Four estimates tested against bounds for hard-core bosons on a graph of five sites and five bonds

The bonds ⟨ij⟩ are 1–2, 2–3, 2–4, 2–5, 4–5. N bosons, at most one to a site, have H = Σ [V nᵢnⱼ − t(bᵢ†bⱼ + bⱼ†bᵢ)]. On which side of the lowest eigenvalue E₀ do the usual estimates from three moments of a state φ fall?
  (a) N = 2; t = 1; V = 1; φ is built from a configuration of lowest energy
  (b) N = 2; t = 3; V = −2; φ is spread over all configurations
  (c) N = 2; t = 1; V = −4; φ is spread over all configurations

Bounds are rounded outwards (lower ones down, upper ones up), while estimates and Ritz values are rounded to the nearest. Percentages come from the rounded numbers as printed.

(a) No off-diagonal element is positive, so by Perron–Frobenius some ground state is nonnegative and has every symmetry. Up to the site permutations (1 3) and (4 5), the amplitudes (with their weights) are ψ₁ on 11000 (2), ψ₂ on 10100 (1), ψ₃ on 10010 (4), ψ₄ on 01010 (2), ψ₅ on 00011 (1). The weight w counts the configurations that share an amplitude. H is symmetric for the squared norm Σ wψ², and ⟨H⟩ = Σ wψ(Hψ)/Σ wψ². On the amplitudes, H acts as
  (Hψ)₁ = ψ₁ − ψ₂ − 2ψ₃
  (Hψ)₂ = −2ψ₁
  (Hψ)₃ = −ψ₁ − ψ₃ − ψ₄
  (Hψ)₄ = −2ψ₃ − ψ₅
  (Hψ)₅ = −2ψ₄ + ψ₅

φ = (0, 1, 0, 0, 0) has Hφ = (−1, 0, 0, 0, 0) and H²φ = (−1, 2, 1, 0, 0). Its means of H, H² and H³ are 0, 2, 2, so its energy is η = 0, with variance σ² = 2 and third central moment κ = 2. In the span of φ and Hφ, the Ritz values are η + y ± √(y² + σ²) with y = κ/(2σ²), here 1/2 ± √(1/4 + 2) ≈ −1.000, 2.000, and φ's squared overlap with the lower state is p = [1 + y/√(y² + σ²)]/2 ≈ 0.667.

For any positive ψ, the lowest level is a weighted average of the entry-by-entry ratios Hψ/ψ, as the overlap of ψ with that nonnegative ground state shows. So the least ratio is a lower bound (Barta), while ⟨H⟩ is an upper bound. ψ = (34, 26, 49, 47, 26) gives Hψ = (−90, −68, −130, −124, −68), with ratios of about −2.65, −2.62, −2.65, −2.64, −2.62. The least gives E₀ ≥ −130/49 ≥ −2.6531, and ⟨H⟩ = (−6120 − 1768 − 25480 − 11656 − 1768)/(2312 + 676 + 9604 + 4418 + 676) ≤ −2.6457.

Hence −2.6531 ≤ E₀ ≤ −2.6457, a gap of 0.28% of the trial energy's depth below the best unsymmetrized configuration (at 0). Numerically (uncertified) E₀ ≈ −2.64575, so the lower bound has over 99% of the slack.

Set against that enclosure, the estimates from φ (with the Ritz values and p unrounded) are
  Weinstein, η − σ: −1.414, above E₀
  Temple, η − σ²/(β − η) with the upper Ritz value for β: −1.000, above E₀
  Davidson, which multiplies the lower Ritz value's gain on η by 2 − p: −1.333, above E₀
  connected moments, η − σ⁴/κ: −2.000, above E₀
Temple's formula has returned the lower Ritz value, an upper bound: it needs a β that is at most the second level. Weinstein's interval η ± σ always holds some level, but here not the lowest.

(b) Now
  (Hψ)₁ = −2ψ₁ − 3ψ₂ − 6ψ₃
  (Hψ)₂ = −6ψ₁
  (Hψ)₃ = −3ψ₁ − 3ψ₃ − 3ψ₄
  (Hψ)₄ = −6ψ₃ − 5ψ₄ − 3ψ₅
  (Hψ)₅ = −6ψ₄ − 2ψ₅

φ = (1, 1, 1, 1, 1) has Hφ = (−11, −6, −9, −14, −8) and H²φ = (94, 66, 102, 148, 100). Its means of H, H² and H³ are −100/10, 1058/10, −11080/10, so η = −10, with σ² = 29/5 and κ = 66. The Ritz values are −125/29 ± √(27225/841 + 29/5) ≈ −10.489, 1.868, and p ≈ 0.960.

ψ = (27, 16, 31, 52, 36) gives Hψ = (−288, −162, −330, −554, −384), with ratios of about −10.67, −10.125, −10.65, −10.65, −10.67. The least gives E₀ ≥ −32/3 ≥ −10.6667, and ⟨H⟩ = (−15552 − 2592 − 40920 − 57616 − 13824)/(1458 + 256 + 3844 + 5408 + 1296) ≤ −10.6429.

Hence −10.6667 ≤ E₀ ≤ −10.6429, a gap of 0.28% of the trial energy's depth below the best unsymmetrized configuration (at −2). Numerically E₀ ≈ −10.6436, so the lower bound has 97% of the slack.

Set against that enclosure, the estimates from φ (with the Ritz values and p unrounded) are
  Weinstein: −12.408, below E₀
  Temple: −10.489, above E₀
  Davidson: −10.508, above E₀
  connected moments: −10.510, above E₀

(c) Now
  (Hψ)₁ = −4ψ₁ − ψ₂ − 2ψ₃
  (Hψ)₂ = −2ψ₁
  (Hψ)₃ = −ψ₁ − ψ₃ − ψ₄
  (Hψ)₄ = −2ψ₃ − 5ψ₄ − ψ₅
  (Hψ)₅ = −2ψ₄ − 4ψ₅

φ = (1, 1, 1, 1, 1) has Hφ = (−7, −2, −3, −8, −6) and H²φ = (36, 14, 18, 52, 40). Its means of H, H² and H³ are −50/10, 302/10, −1820/10, so η = −5, with σ² = 26/5 and κ = 21. The Ritz values are −155/52 ± √(11025/2704 + 26/5) ≈ −6.027, 0.065, and p ≈ 0.831.

ψ = (9, 3, 9, 39, 34) gives Hψ = (−57, −18, −57, −247, −214), with ratios of about −6.33, −6, −6.33, −6.33, −6.29. The least gives E₀ ≥ −19/3 ≥ −6.3334, and ⟨H⟩ = (−1026 − 54 − 2052 − 19266 − 7276)/(162 + 9 + 324 + 3042 + 1156) ≤ −6.3230.

Hence −6.3334 ≤ E₀ ≤ −6.3230, a gap of 0.45% of the trial energy's depth below the best unsymmetrized configuration (at −4). Numerically E₀ ≈ −6.3232, so the lower bound has 98% of the slack.

Set against that enclosure, the estimates from φ (with the Ritz values and p unrounded) are
  Weinstein: −7.280, below E₀
  Temple: −6.027, above E₀
  Davidson: −6.200, above E₀
  connected moments: −6.288, above E₀